Positive operators on two qubits: is AB + BA ≥ 0?

X, Y, Z are Pauli matrices, and a string is a product of them. Show that A and B are nonnegative, and decide whether AB + BA ≥ 0, as it would be for numbers.
  (a) A = 9 + Z₁ − 4Z₂ + 4Z₁Z₂; B = 6 + 4Z₁ + X₂ − 2X₁X₂
  (b) A = 7 − 4Z₁ − Z₂ − 2Z₁Z₂; B = 5 − Z₁ + 3X₂ − X₁X₂
  (c) A = 8 − 4Z₁ − Z₂ − 3Z₁Z₂; B = 7 + 4Z₁ − X₂ + 4X₁X₂
  (d) A = 6 + 3Z₁ − Z₂ + Z₁Z₂; B = 9 + 4Z₁ − 4X₂ + X₁X₂

Bounds are rounded outwards (lower ones down, upper ones up).

(a) A sum Σ aP of mutually anticommuting strings squares to Σ a², so it is at least −√(Σ a²). Splitting the terms into such groups,
  Z₁ − 4Z₂ + 4Z₁Z₂ ≥ −9 (term by term)
and A ≥ 0. Likewise
  4Z₁ − 2X₁X₂ ≥ −√(16 + 4) = −2√5
  X₂ ≥ −1
and B ≥ 5 − 2√5 ≥ 0.52. If A and B commuted, that would settle it. But AB − BA = −4iY₁X₂ − 8iY₂ + 16iX₁Y₂ + 8iZ₁Y₂.

Anticommuting pairs drop out of the symmetric product: AB + BA = 116 + 2Z₁X₂ + 84Z₁ + 16Z₁Z₂ − 16Z₂ + 16Y₁Y₂ + 18X₂ − 36X₁X₂. The question is whether M = AB + BA = 116 + 2H is nonnegative, where H = Z₁X₂ + 42Z₁ + 8Z₁Z₂ − 8Z₂ + 8Y₁Y₂ + 9X₂ − 18X₁X₂.

Take the state (unnormalized, with Z = 1 on ↑):
  |↑↑⟩ − |↑↓⟩ − 7|↓↑⟩ + 2|↓↓⟩ on sites 1 and 2, with ⟨Z₁⟩ = −51/55, ⟨X₂⟩ = −6/11, ⟨Z₂⟩ = 9/11, ⟨X₁X₂⟩ = 18/55, ⟨Y₁Y₂⟩ = 2/11, ⟨Z₁X₂⟩ = 26/55, ⟨Z₁Z₂⟩ = −9/11
This gives ⟨H⟩ = 26/55 + 42·(−51/55) + 8·(−9/11) − 8·(9/11) + 8·(2/11) + 9·(−6/11) − 18·(18/55) = −670/11 ≤ −60.9090. Then ⟨M⟩ = 116 + 2·(−670/11) = −64/11 ≤ −5.8181, so the inequality is false. M's least eigenvalue (uncertified) is about −6.685.

(b) Grouping the terms,
  −4Z₁ − Z₂ − 2Z₁Z₂ ≥ −7 (term by term)
and A ≥ 0. Likewise
  −Z₁ − X₁X₂ ≥ −√(1 + 1) = −√2
  3X₂ ≥ −3
and B ≥ 2 − √2 ≥ 0.58. But AB − BA = 8iY₁X₂ − 6iY₂ + 2iX₁Y₂ − 12iZ₁Y₂.

Now AB + BA = 78 − 24Z₁X₂ − 54Z₁ − 18Z₁Z₂ − 6Z₂ − 4Y₁Y₂ + 42X₂ − 14X₁X₂. The question is whether M = AB + BA = 78 + 2H is nonnegative, where H = −12Z₁X₂ − 27Z₁ − 9Z₁Z₂ − 3Z₂ − 2Y₁Y₂ + 21X₂ − 7X₁X₂.

Take the state:
  6|↑↑⟩ − 2|↑↓⟩ − |↓↑⟩ + |↓↓⟩ on sites 1 and 2, with ⟨Z₁⟩ = 19/21, ⟨X₂⟩ = −13/21, ⟨Z₂⟩ = ⟨Z₁Z₂⟩ = 16/21, ⟨X₁X₂⟩ = 8/21, ⟨Y₁Y₂⟩ = −4/21, ⟨Z₁X₂⟩ = −11/21
This gives ⟨H⟩ = −12·(−11/21) − 27·(19/21) − 9·(16/21) − 3·(16/21) − 2·(−4/21) + 21·(−13/21) − 7·(8/21) = −298/7 ≤ −42.5714. Then ⟨M⟩ = 78 + 2·(−298/7) = −50/7 ≤ −7.1428, so the inequality is false. M's least eigenvalue is about −7.682.

(c) Grouping the terms,
  −4Z₁ − Z₂ − 3Z₁Z₂ ≥ −8 (term by term)
and A ≥ 0. Likewise
  4Z₁ + 4X₁X₂ ≥ −√(16 + 16) = −4√2
  −X₂ ≥ −1
and B ≥ 6 − 4√2 ≥ 0.34. But AB − BA = −32iY₁X₂ + 2iY₂ − 8iX₁Y₂ + 6iZ₁Y₂.

Now AB + BA = 80 + 8Z₁X₂ + 8Z₁ − 50Z₁Z₂ − 38Z₂ + 24Y₁Y₂ − 16X₂ + 64X₁X₂. The question is whether M = AB + BA = 80 + 2H is nonnegative, where H = 4Z₁X₂ + 4Z₁ − 25Z₁Z₂ − 19Z₂ + 12Y₁Y₂ − 8X₂ + 32X₁X₂.

Take the state:
  7|↑↑⟩ + |↑↓⟩ − 2|↓↑⟩ − 4|↓↓⟩ on sites 1 and 2, with ⟨Z₁⟩ = ⟨X₂⟩ = 3/7, ⟨Z₂⟩ = 18/35, ⟨X₁X₂⟩ = −6/7, ⟨Y₁Y₂⟩ = 26/35, ⟨Z₁X₂⟩ = −1/35, ⟨Z₁Z₂⟩ = 6/7
This gives ⟨H⟩ = 4·(−1/35) + 4·(3/7) − 25·(6/7) − 19·(18/35) + 12·(26/35) − 8·(3/7) + 32·(−6/7) = −1804/35 ≤ −51.5428. Then ⟨M⟩ = 80 + 2·(−1804/35) = −808/35 ≤ −23.0857, so the inequality is false. M's least eigenvalue is about −23.238.

(d) Grouping the terms,
  3Z₁ − Z₂ + Z₁Z₂ ≥ −5 (term by term)
and A ≥ 1. Likewise
  4Z₁ + X₁X₂ ≥ −√(16 + 1) = −√17
  −4X₂ ≥ −4
and B ≥ 5 − √17 ≥ 0.87. But AB − BA = 6iY₁X₂ + 8iY₂ − 2iX₁Y₂ − 8iZ₁Y₂.

Now AB + BA = 132 − 24Z₁X₂ + 102Z₁ + 10Z₁Z₂ − 10Z₂ − 2Y₁Y₂ − 48X₂ + 12X₁X₂. The question is whether M = AB + BA = 132 + 2H is nonnegative, where H = −12Z₁X₂ + 51Z₁ + 5Z₁Z₂ − 5Z₂ − Y₁Y₂ − 24X₂ + 6X₁X₂.

Take the state:
  2|↓↑⟩ + |↓↓⟩ on sites 1 and 2, with ⟨Z₁⟩ = −1, ⟨X₂⟩ = 4/5, ⟨Z₂⟩ = 3/5, ⟨X₁X₂⟩ = ⟨Y₁Y₂⟩ = 0, ⟨Z₁X₂⟩ = −4/5, ⟨Z₁Z₂⟩ = −3/5
This gives ⟨H⟩ = −12·(−4/5) + 51·(−1) + 5·(−3/5) − 5·(3/5) − 24·(4/5) = −333/5 = −66.6. Then ⟨M⟩ = 132 + 2·(−66.6) = −1.2, so the inequality is false. M's least eigenvalue is about −1.944.